Two electrons in a triple well, in one dimension

Two electrons (ħ = m = 1) move in the continuum on the whole line, in the potential v(x) = −3 exp(−(x + 2)²) − 3 exp(−x²) − 3 exp(−(x − 2)²). They have the softened Coulomb repulsion w(r) = 1/√(r² + 0.25). E is the lowest singlet, and E′ the lowest triplet.

Bounds, including those on v, orbital energies and Onsager's cost, are rounded outwards (lower ones down, upper ones up). Gaps come from the printed numbers.

Cutting the line at ±6 with Neumann conditions can only lower E, and v ≥ −0.001 outside. With one or two electrons out there, their repulsion dropped and the rest bounded as below, the energy is at least −2.555 − 0.001 = −2.556 or −2 × 0.001 = −0.002. So a lower bound for |x| < 6 holds on the whole line, up to −2.556.

Inside the cuts, orbitals 1 to 4 have energies of at least −2.555, −2.211, −1.786, −0.813. Dropping w gives E ≥ −2 × 2.555 = −5.110.

Onsager: w is positive definite, so the two electrons with countercharges 0.5, 0.7 and 0.5 at −2, 0 and 2 have energy ≥ 0, self-terms included. In place of their repulsion, v gains 0.5w(|x + 2|) + 0.7w(|x|) + 0.5w(|x − 2|), at a cost of ½(2 + 0.5² + 0.7² + 0.5²)w(0) + 0.7w(2) + 0.25w(4) ≤ 3.392. The new levels inside the cuts give E ≥ −2 × 1.132 − 3.392 = −5.656, worse than dropping w.

A preliminary trial state gives E ≤ −4.41. Bazley's inequality w ≥ P[P(w + c)⁻¹P]⁻¹P − c holds for any projection P and shift c > 0. If P keeps the orbital products with energy under the cutoff −4.41 + c, all others stay at or above −4.41, and a finite matrix gives the bound. For the orbitals (1,1) alone, ⟨w⟩ ≈ 0.949 would become 1/0.9578 − 0.3 ≈ 0.744 at c = 0.3. The cutoff −4.11 keeps (1,1), (1,2), (1,3) and (2,2), where 1/(w + 0.3) ≈ [[0.958, 0, −0.241, −0.259], [0, 0.901, 0, 0], [−0.241, 0, 1.008, 0.359], [−0.259, 0, 0.359, 1.192]]. From unrounded entries and orbital energies, H becomes [[−4.263, 0, 0.207, 0.187], [0, −3.956, 0, 0], [0.207, 0, −3.492, −0.301], [0.187, 0, −0.301, −3.751]], which gives −4.422. The best trial state's main configurations in the first eight orbitals have these uncertified weights.
orbitals | energy | in that matrix's lowest state | in the best trial state
(1,1) | −2 × 2.555 = −5.110 | 0.7517 | 0.7216
(2,2) | −2 × 2.211 = −4.422 | 0.1475 | 0.1663
(1,3) | −2.555 − 1.786 = −4.341 | 0.1008 | 0.1097
(3,3) | −2 × 1.786 = −3.572 | left out | 0.0015
(2,4) | −2.211 − 0.813 = −3.024 | left out | 0.0006
all others | – | under 0.0005 | 0.0003

Rayleigh–Ritz with walls at ±6 gives upper bounds, and gaps are relative to w's effect, 0.695.
c | cutoff | Neumann states | lower | upper | gap | time
0.3 | −4.11 | 4 | −4.422 | −4.410 | 1.7% | 40 ms
2 | −2.41 | 12 | −4.4163 | −4.4142 | 0.30% | 40 ms
5 | 0.59 | 44 | −4.41562 | −4.41528 | 0.049% | 50 ms
10 | 5.59 | 106 | −4.415512 | −4.415443 | 0.0099% | 60 ms
30 | 25.59 | 349 | −4.4154942 | −4.4154891 | 0.00073% | 0.14 s
At the fixed cutoff 5.59, c = 0.5 gives −4.415918, c = 5 gives −4.415566, c = 10 gives −4.415512 and c = 11 gives only the omitted states' 5.59 − 11 = −5.41. Altogether −4.4154942 ≤ E ≤ −4.4154891.

The same method encloses the other state.
state | bound without w (inside the cuts) | main orbitals and weight | lower | upper | minus E
lowest triplet | −4.766 | (1,2), 96% | −4.3519538 | −4.3519486 | [0.0635353, 0.0635456]

Other repulsions give:
w | E | E′ − E
0.1/√(r² + 0.25) | [−5.01753, −5.01752] | [0.29681, 0.29683]
0.25/√(r² + 0.25) | [−4.88934, −4.88932] | [0.23418, 0.23421]
0.5/√(r² + 0.25) | [−4.70302, −4.70301] | [0.15322, 0.15325]
1.5/√(r² + 0.25) | [−4.19585, −4.19583] | [0.02763, 0.02766]